Which of P, Q, G, T1 and T2 are needed: 8 electrons in 6 orbitals of formic anhydride with its C2–O3–C4–O5 dihedral at 0°

Formic anhydride (C₂H₂O₃, SMILES O=COC=O, with its heavy atoms numbered from the left), with its C2–O3–C4–O5 dihedral at 0°. Bond lengths in Å: C4–O5 1.18; C4–H7 1.10. We keep 8 electrons in 6 atom-centred combinations of RHF/6-31G* orbitals, and freeze the other 30. They are 1 = sp(O5), 2 = sp(C4→H7), 3 = s(H7), 4 = p(O3), 5 = p(C4), 6 = p(O5).

H = Σ h_pq E_pq + ½ Σ (pq|rs)(E_pq E_rs − δ_qr E_ps), where E_pq = a_p†a_q + b_p†b_q, and a and b annihilate up and down electrons. Our bounds are for this finite model, defined by these rounded integrals, with h_pq = h_qp, (pq|rs) = (qp|rs) = (rs|pq) and all others zero. All energies are in millihartree.
h11 = −3807, h22 = −3260, h33 = −2466, h44 = −2804, h55 = −3115, h66 = −3542, h12 = 29, h13 = −8, h23 = −404, h45 = −86, h46 = −12, h56 = −123
(11|11) = 885, (11|22) = 313, (11|33) = 231, (11|44) = 204, (11|55) = 332, (11|66) = 745, (22|22) = 850, (22|33) = 505, (22|44) = 329, (22|55) = 637, (22|66) = 357, (33|33) = 789, (33|44) = 243, (33|55) = 378, (33|66) = 253, (44|44) = 750, (44|55) = 336, (44|66) = 225, (55|55) = 649, (55|66) = 387, (66|66) = 818
(12|12) = 4, (13|13) = 3, (15|15) = 4, (16|16) = 108, (23|23) = 14, (24|24) = 1, (25|25) = 76, (26|26) = 2, (35|35) = 4, (36|36) = 1, (45|45) = 4, (46|46) = 1, (56|56) = 7
(11|12) = 5, (11|13) = 6, (11|23) = −14, (11|45) = −6, (11|46) = 10, (11|56) = −21, (22|12) = −1, (22|13) = −6, (22|23) = 10, (22|45) = −9, (22|56) = −14, (33|12) = −3, (33|13) = −9, (33|23) = 26, (33|45) = −3, (33|56) = −7, (44|12) = 5, (44|13) = −4, (44|23) = −4, (44|45) = −7, (44|46) = 9, (44|56) = −6, (55|13) = −6, (55|23) = −9, (55|45) = −6, (55|56) = −4, (66|12) = 1, (66|13) = 3, (66|23) = −14, (66|45) = −8, (66|46) = 10, (66|56) = −11
(12|13) = −3, (12|23) = −1, (12|45) = 1, (12|56) = −1, (14|16) = 3, (14|25) = 1, (15|16) = −12, (15|24) = 1, (15|25) = −8, (15|26) = 1, (15|35) = −1, (16|24) = −1, (16|25) = 6, (16|26) = −3, (16|35) = 2, (16|36) = 1, (24|25) = −3, (25|26) = −8, (25|34) = 1, (25|35) = 3, (26|36) = −1, (45|46) = −1, (45|56) = −1, (46|56) = −1

We want the energy E of the lowest singlet to within 0.2. In which order should the standard conditions be added, and which make others redundant? The variational 2-RDM (two-electron reduced density matrix) lower bound, or bootstrap, is a semidefinite program. Its unknowns are the one- and two-body moments (expectation values), and it minimizes ⟨H⟩ under conditions that the true state meets. The moments that it finds, the minimizer, need not be those of any state. They can be taken real, and averaged over spin rotations and the changes of orbitals' signs that leave H unchanged. They obey the sum rules ⟨N⟩ = 8, ⟨E_pq N⟩ = 8⟨E_pq⟩ and ⟨S²⟩ = 0, with ⟨b_p†a_q S₊⟩ = 0 since S₊ = Σ a_p†b_p annihilates a singlet. The usual conditions are ⟨O†O⟩ ≥ 0 for every O that removes two electrons (the P condition), adds two (Q) or moves one (G), and each splits into a singlet and a triplet block by the spin of O. We start with Q alone. We leave aside doublet T2, which is by far the largest block. At each step we try several further conditions, and keep the cheapest that meets the target, or else the cheapest that gains at least half as much as the best.

For orbital 1, say, α1 = a1†a1, β1 = b1†b1, α1′ = 1 − α1, n1 = E11, m1 = 2 − n1, q1 = n1 − 1, S1 is its spin, and s1 projects on single occupation. A configuration lists the number of electrons in each orbital. The upper bound comes from a trial state, here the lowest singlet eigenvector, at −16355.270. Its main configurations, with their weights rounded down, are 211211 31.4%, 211202 17.3%, 220211 14.2%, 220202 9.2%, 202211 8.4%, 202202 4.0%. Numbers are computed in floating point unless they are called proved. Proved bounds are rounded outwards. Unproved energies and gains can be off by 1 in their last digit, as we round them so that they add up. Working uses the printed numbers, an expectation value given without working uses the unrounded moments, and a 0 may be a small number rounded.

Step 1. Q alone gives −16644.517, which leaves a gap of 289.247. We show a few of the moments, rounded, in units of 10⁻³. We mostly pick ones that differ a lot from the trial state's, or that a test below depends on.
moment | meaning | trial state | minimizer
s3 | s(H7) singly occupied | 576 | 1321
S2·S3 | spin correlation of sp(C4→H7) and s(H7) | −430 | 0
S3·S5 | spin correlation of s(H7) and p(C4) | −15 | −535
S3·S6 | spin correlation of s(H7) and p(O5) | 14 | −425
E65 | an electron from p(C4) to p(O5) | 855 | 952
E32n3 | an electron from sp(C4→H7) to s(H7), times electrons in s(H7) | 416 | 931
E23E65 | electrons from s(H7) to sp(C4→H7) and from p(C4) to p(O5) | 866 | 1608
Against the trial state, the minimizer changes the terms of H that move no electrons by −376.06. Among the others, it saves most on moving an electron from p(C4) to p(O5) (−27.03).

To find the numbered tests, we scan thousands of simple inequalities at the minimizer, and pick a few that it breaks, favouring short ones with a large estimated gain.

(1) This tests the amplitude for moving an electron from sp(C4→H7) to s(H7) with the P operators u = a2b3, v = a3b3 and w = a2b2.
⟨u†u⟩ = ⟨α2β3⟩ = ⟨¼ + ¼ q2 + ¼ q3 + ¼ q2q3 − ⅓ S2·S3⟩ = 250 + ¼(323) + ¼(−321) + ¼(−998) − ⅓(0) = 1
⟨v†v⟩ = ⟨α3β3⟩ = ⟨½ + ½ q3 − ½ s3⟩ = 500 + ½(−321) − ½(1321) = −321, which is already impossible
⟨w†w⟩ = ⟨α2β2⟩ = ⟨½ + ½ q2 − ½ s2⟩ = 500 + ½(323) − ½(677) = 323
⟨u†v⟩ = ⟨a3†a2β3⟩ = ⟨½ E32n3⟩ = ½(931) = 465.5
⟨u†w⟩ = ⟨b3†b2α2⟩ = ⟨½ E32 − ½ E32m2⟩ = ½(931) − ½(0) = 465.5
⟨v†w⟩ = ⟨a3†b3†b2a2⟩ = ⟨½ E32²⟩ = ½(0) = 0
For O = 2u − 2v − w, ⟨O†O⟩ = 4(1) + 4(−321) + 323 − 8(465.5) − 4(465.5) + 4(0) = −6543, which is impossible. The trial state gives 55.

(2) This tests the amplitude for moving two electrons from s(H7) and p(C4) to sp(C4→H7) and p(O5) with the G operators u = b5†a2, v = b6†a3 and w = b4†a3.
⟨u†u⟩ = ⟨α2β5′⟩ = ⟨¼ + ¼ q2 − ¼ q5 − ¼ q2q5 + ⅓ S2·S5⟩ = 250 + ¼(323) − ¼(38) − ¼(104) + ⅓(−186) ≈ 233
⟨v†v⟩ = ⟨α3β6′⟩ = ⟨¼ + ¼ q3 − ¼ q6 − ¼ q3q6 + ⅓ S3·S6⟩ = 250 + ¼(−321) − ¼(30) − ¼(408) + ⅓(−425) ≈ −81, which is already impossible
⟨w†w⟩ = ⟨α3β4′⟩ = ⟨¼ m4 + ¼ q3m4 + ⅓ S3·S4⟩ = ¼(68) + ¼(−57) + ⅓(−31) ≈ −7.6, which is already impossible
⟨u†v⟩ = ⟨−a2†b6†b5a3⟩ = ⟨−⅓ E23E65 − ⅙ E63E25⟩ = −⅓(1608) − ⅙(0) = −536
⟨u†w⟩ = ⟨−a3†b5†b4a2⟩ = ⟨−⅓ E32E54 − ⅙ E52E34⟩ = −⅓(411) − ⅙(0) = −137
⟨v†w⟩ = ⟨−b6†b4α3⟩ = ⟨−⅓ E64 − ⅓ E64q3 − ⅙ E34E63⟩ = −⅓(−256) − ⅓(203) − ⅙(256) = −25
For O = 2u + 2v + w, ⟨O†O⟩ = 4(233) + 4(−81) + (−7.6) + 8(−536) + 4(−137) + 4(−25) ≈ −4336, which is impossible. The trial state gives 181.

Erdahl's T1 condition is ⟨O†O + OO†⟩ ≥ 0 for any sum O of products of three annihilators. The three-body terms cancel. T2 is like T1, but for products of a creator followed by two annihilators. Doublet or quartet limits O to that spin.
A condition's cost is its number of Lagrange multipliers: one for an equation or inequality, and r(r + 1)/2 for each spin block with r rows, which makes 2034 for P, Q and G. Its least eigenvalue is that of its matrix at the current minimizer, in the moments' units, with a row for each distinct product of operators. Its gain is the rise in the bound when we add it and solve again.
condition | cost | least eigenvalue | gain
singlet P | 231 | −986 | 263.463
triplet P | 120 | 0 | 0.000
singlet G | 666 | −1986 | 283.359
triplet G | 666 | −993 | 266.187
doublet T1 | 2485 | −993 | 286.963
quartet T1 | 210 | 0 | 0.000
quartet T2 | 4095 | −993 | 288.031
We keep singlet P, and the gap falls to 25.784.

Step 2.
moment | meaning | trial state | minimizer
s2 | sp(C4→H7) singly occupied | 575 | 646
q2q5 | excess electrons in sp(C4→H7) times excess electrons in p(C4) | −49 | −281
q3q5 | excess electrons in s(H7) times excess electrons in p(C4) | 47 | 268
S2·S3 | spin correlation of sp(C4→H7) and s(H7) | −430 | −492
E65 | an electron from p(C4) to p(O5) | 855 | 862

(3) This tests the amplitude for moving a pair from sp(C4→H7) to s(H7) with the T1 operators u = a2b2a5 and v = a3b3a5, writing (u,v) for ⟨u†v + vu†⟩.
(u,u) = ⟨α2β2α5 + α2′β2′α5′⟩ = ⟨½ − ½ s2 + ½ q2q5⟩ = 500 − ½(646) + ½(−281) = 36.5
(v,v) = ⟨α3β3α5 + α3′β3′α5′⟩ = ⟨½ − ½ s3 + ½ q3q5⟩ = 500 − ½(647) + ½(268) = 310.5
(u,v) = ⟨a3†b3†b2a2⟩ = ⟨½ E32²⟩ = ½(333) = 166.5
For O = 2u − v, (O,O) = 4(36.5) + 310.5 − 4(166.5) = −209.5, which is impossible. The trial state gives 181.

(4) The spin of sp(C4→H7) can couple to s(H7) only while that holds one electron, and S2·S3 is −¾ in a singlet and ¼ in a triplet. So S2·S3 ≥ −¾ s3.
⟨¾ s3 + S2·S3⟩ = ¾(647) + (−492) = −6.75, which is impossible. The trial state gives 2.2.

condition | cost | least eigenvalue | gain
triplet P | 120 | 0.01 | 0.000
singlet G | 666 | −141 | 21.086
triplet G | 666 | −15 | 2.758
doublet T1 | 2485 | −58 | 23.530
quartet T1 | 210 | 0 | 0.000
quartet T2 | 4095 | −58 | 24.908
The last addition has cut the gain of triplet G from 266.187 to 2.758. We keep singlet G, and the gap falls to 4.698.

Step 3. The unit is now 10⁻⁴.
moment | meaning | trial state | minimizer
S2·S3 | spin correlation of sp(C4→H7) and s(H7) | −4299 | −4429
S2·S5 | spin correlation of sp(C4→H7) and p(C4) | 147 | 412
S3·S6 | spin correlation of s(H7) and p(O5) | 138 | 406
E32² | a pair from sp(C4→H7) to s(H7) | 4029 | 3879
E52E62 | electrons from sp(C4→H7) to p(C4) and from sp(C4→H7) to p(O5) | 94 | 195

(5) This tests the amplitude for moving two electrons from sp(O5) and p(C4) to sp(C4→H7) and p(O5) with the T2 operators u = a5†a2a3, v = b5†b2a3 and w = a6†a1a3.
(u,u) = ⟨α2α3α5′ + α2′α3′α5⟩ = ⟨¼ + ¼ q2q3 − ¼ q2q5 − ¼ q3q5 + ⅓ S2·S3 − ⅓ S2·S5 − ⅓ S3·S5⟩ = 10
(v,v) = ⟨β2α3β5′ + β2′α3′β5⟩ = ⟨¼ + ¼ q2q3 − ¼ q2q5 − ¼ q3q5 − ⅓ S2·S3 − ⅓ S2·S5 + ⅓ S3·S5⟩ = 2691
(w,w) = ⟨α1α3α6′ + α1′α3′α6⟩ = ⟨¼ + ¼ q3 − ¼ q6 − ¼ m1q3 + ¼ m1q6 − ¼ q3q6 + ⅓ S1·S3 − ⅓ S1·S6 − ⅓ S3·S6⟩ = 1408
(u,v) = ⟨a2†b5†b2a5⟩ = ⟨−⅔ S2·S5⟩ = −275
(u,w) = ⟨−a2†a6†a5a1⟩ = ⟨−⅙ E21E65 + ⅙ E61E25⟩ = 115
(v,w) = ⟨a6†b2†b5a1⟩ = ⟨⅙ E21E65 + ⅓ E61E25⟩ = −17
For O = 15u + v − w, (O,O) = 225(10) + 2691 + 1408 + 30(−275) − 30(115) − 2(−17) = −5317, which is impossible. The trial state gives 2265.

(6) This tests the amplitude for moving two electrons from s(H7) and p(C4) to sp(C4→H7) and p(O5) with the T1 operators u = a2a3b5 and v = a2b2a6.
(u,u) = ⟨α2α3β5 + α2′α3′β5′⟩ = ⟨¼ + ¼ q2q3 + ¼ q2q5 + ¼ q3q5 + ⅓ S2·S3 − ⅓ S2·S5 − ⅓ S3·S5⟩ = 2500 + ¼(−4065) + ¼(−459) + ¼(443) + ⅓(−4429) − ⅓(412) − ⅓(−408) ≈ 2.1
(v,v) = ⟨α2β2α6 + α2′β2′α6′⟩ = ⟨½ − ½ s2 + ½ q2q6⟩ = 5000 − ½(5912) + ½(555) = 2321.5
(u,v) = ⟨−a6†b2†b5a3⟩ = ⟨−⅙ E23E65 − ⅓ E63E25⟩ = −⅙(8885) − ⅓(−3589) = −284.5
For O = 9u + v, (O,O) = 81(2.1) + 2321.5 + 18(−284.5) ≈ −2629, which is impossible. The trial state gives 1978.

condition | cost | least eigenvalue | gain
triplet P | 120 | 0.50 | 0.000
triplet G | 666 | −160 | 3.025
doublet T1 | 2485 | −152 | 4.284
quartet T1 | 210 | 0.02 | 0.000
quartet T2 | 4095 | −160 | 4.632
We keep quartet T2, and the gap falls to 0.066.

That meets the target. Have later blocks made earlier ones redundant? We try without each, as long as one of P, Q and G stays whole to keep the moments bounded.
without | cost saved | gap
singlet P | 231 | 0.079
singlet G | 666 | 0.876
quartet T2 | 4095 | 4.698
We drop singlet P, the most costly that the target can spare.

without | cost saved | gap
singlet G | 666 | 1.216
quartet T2 | 4095 | 5.888
The target needs each of these.

T2′ extends T2 by letting each of its two squares add its own single annihilators, on any of the same orbitals, to O.
We are left with singlet Q, triplet Q, singlet G and quartet T2, which cost 5112 and leave 0.079. For comparison, P, Q and G leave 1.673, and all nine blocks leave 0.059. Adding all of T2′ to those, at a cost of 30201, would leave 0.007.

For the conditions that we kept, the Lagrange multipliers write H as a constant plus terms with nonnegative expectation values (a sum-of-squares certificate, too long to print). Rounding them and the trial state, checking in exact arithmetic and rounding the result outwards proves −16355.350 ≤ E ≤ −16355.270.
Evaluating the certificate in the trial state shows where the remaining gap is, rounded so as to add up: 0.024 in singlet Q, 0.004 in triplet Q, 0.028 in singlet G and 0.023 in quartet T2.